The best order of 9 unequal line charges in a linear harmonic trap

9 classical particles move on the x axis: 6 of kind A (charge q = 1, trap energy 0.5x²), 2 of kind B (charge q = 1, trap energy 0.5x² − 0.5x) and 1 of kind C (charge q = 1, trap energy 0.5x² − 0.2x). A pair at distance r adds −qq′ ln r. Find the order in the ground state, and enclose its energy E₀.

Bounds, including the cost of other orders, are rounded outwards (lower ones down, upper ones up), and the closest rival's energy down and its slack up. Percentages come from the printed bounds.

In a fixed order each pair energy is convex in x′ − x, so it lies above its tangent at trial positions, a constant force qq′/r. The particles then decouple. With G the net force on one from the others and the linear term, minimizing kx²/2 − Gx, where k = q, gives E ≥ E_trial − Σ (kx − G)²/(2k) for that whole order. Take AAAAAACBB at −3.15, −2.21, −1.41, −0.65, 0.09, 0.84, 1.65, 2.54, 3.51. For each later particle, a row gives the distance, the pair energy and the force on that particle.
A₁ | 0.94, 0.06188, 1.0638 | 1.74, −0.55389, 0.5747 | 2.5, −0.91629, 0.4 | 3.24, −1.17557, 0.3086 | 3.99, −1.38379, 0.2506 | 4.8, −1.56862, 0.2083 | 5.69, −1.73871, 0.1757 | 6.66, −1.89612, 0.1502
A₂ | 0.8, 0.22314, 1.25 | 1.56, −0.44469, 0.641 | 2.3, −0.83291, 0.4348 | 3.05, −1.11514, 0.3279 | 3.86, −1.35067, 0.2591 | 4.75, −1.55814, 0.2105 | 5.72, −1.74397, 0.1748
A₃ | 0.76, 0.27444, 1.3158 | 1.5, −0.40547, 0.6667 | 2.25, −0.81093, 0.4444 | 3.06, −1.11841, 0.3268 | 3.95, −1.37372, 0.2532 | 4.92, −1.59331, 0.2033
A₄ | 0.74, 0.30111, 1.3514 | 1.49, −0.39878, 0.6711 | 2.3, −0.83291, 0.4348 | 3.19, −1.16002, 0.3135 | 4.16, −1.42552, 0.2404
A₅ | 0.75, 0.28768, 1.3333 | 1.56, −0.44469, 0.641 | 2.45, −0.89609, 0.4082 | 3.42, −1.22964, 0.2924
A₆ | 0.81, 0.21072, 1.2346 | 1.7, −0.53063, 0.5882 | 2.67, −0.98208, 0.3745
C₇ | 0.89, 0.11653, 1.1236 | 1.86, −0.62058, 0.5376
B₈ | 0.97, 0.03046, 1.0309
particle | G | kx | slack
A₁ | −3.1319 | −3.15 | 0.00016
A₂ | −2.2343 | −2.21 | 0.00030
A₃ | −1.3855 | −1.41 | 0.00030
A₄ | −0.6544 | −0.65 | 9.7×10⁻⁶
A₅ | 0.0866 | 0.09 | 5.8×10⁻⁶
A₆ | 0.83 | 0.84 | 5.0×10⁻⁵
C₇ | 1.6434 | 1.65 | 2.2×10⁻⁵
B₈ | 2.542 | 2.54 | 2.0×10⁻⁶
B₉ | 3.5041 | 3.51 | 1.7×10⁻⁵
The rows' pair energies sum to −9.17111 − 6.82238 − 5.0274 − 3.51612 − 2.28274 − 1.30199 − 0.50405 + 0.03046, and the trap adds 16.35755. The minimum for AAAAAACBB is therefore in [−12.2387, −12.2377].

trial for AAAAAACBB | lower | upper | gap/(Σ_pairs qq′)
equal spacing 0.8 from −3.1, matched to the equilibrium | −12.57 | −12.12 | 1.3%
equilibrium rounded to 0.1 | −12.34 | −12.21 | 0.36%
equilibrium rounded to 0.01 | −12.23862 | −12.23774 | 0.0024%
equilibrium rounded to 0.001 | −12.2379217 | −12.2379135 | 2.3×10⁻⁵%
Here Σ_pairs qq′ = 36.

The closest rival, AAAAACABB, taken at −3.14, −2.21, −1.4, −0.65, 0.1, 0.86, 1.61, 2.53, 3.5, has the unbalanced forces −0.008, 0.003, −0.024, 0.032, −0.042, 0.025, 0.017, −0.007, 0.004, so it can't go below its energy less its slack, −12.082 − 0.003 = −12.085. Certifying all 252 orders at their equilibria, in interval arithmetic, took 0.9 s. The table has the lowest 14 and the highest two.
rank | order | spacings | E, at least
1 | AAAAAACBB | 0.93, 0.81, 0.76, 0.74, 0.75, 0.81, 0.89, 0.97 | −12.2379151
2 | AAAAACABB | 0.93, 0.81, 0.76, 0.74, 0.77, 0.75, 0.92, 0.97 | −12.082
3 | AAAAAABCB | 0.93, 0.81, 0.76, 0.74, 0.75, 0.85, 0.79, 1.01 | −11.987
4 | AAAACAABB | 0.93, 0.81, 0.76, 0.76, 0.71, 0.77, 0.92, 0.97 | −11.934
5 | AAACAAABB | 0.93, 0.81, 0.78, 0.71, 0.73, 0.77, 0.92, 0.97 | −11.787
6 | AAAAAABBC | 0.93, 0.81, 0.76, 0.74, 0.76, 0.85, 0.83, 0.88 | −11.704
7 | AAAAACBAB | 0.93, 0.81, 0.76, 0.75, 0.78, 0.81, 0.75, 1.04 | −11.668
8 | AACAAAABB | 0.94, 0.83, 0.72, 0.73, 0.74, 0.77, 0.92, 0.97 | −11.637
9 | AAAAABACB | 0.93, 0.81, 0.76, 0.75, 0.81, 0.70, 0.84, 1.02 | −11.602
10 | AAAACABAB | 0.93, 0.81, 0.76, 0.77, 0.72, 0.83, 0.75, 1.04 | −11.519
11 | ACAAAAABB | 0.96, 0.77, 0.74, 0.73, 0.74, 0.78, 0.92, 0.97 | −11.477
12 | AAAAABCAB | 0.93, 0.81, 0.76, 0.75, 0.81, 0.72, 0.78, 1.05 | −11.440
13 | AAACAABAB | 0.94, 0.81, 0.78, 0.71, 0.74, 0.83, 0.75, 1.04 | −11.371
14 | AAAAABABC | 0.93, 0.81, 0.76, 0.75, 0.81, 0.70, 0.88, 0.88 | −11.316
251 | BBACAAAAA | 0.88, 0.70, 0.74, 0.68, 0.70, 0.73, 0.79, 0.92 | −6.34
252 | BBCAAAAAA | 0.88, 0.72, 0.69, 0.70, 0.71, 0.73, 0.79, 0.92 | −6.19
The first equilibrium's energy is at most −12.2379150. So −12.2379151 ≤ E₀ ≤ −12.2379150, and the ground state is AAAAAACBB. Any other order costs at least 0.15 more, about 0.42% of Σ_pairs qq′.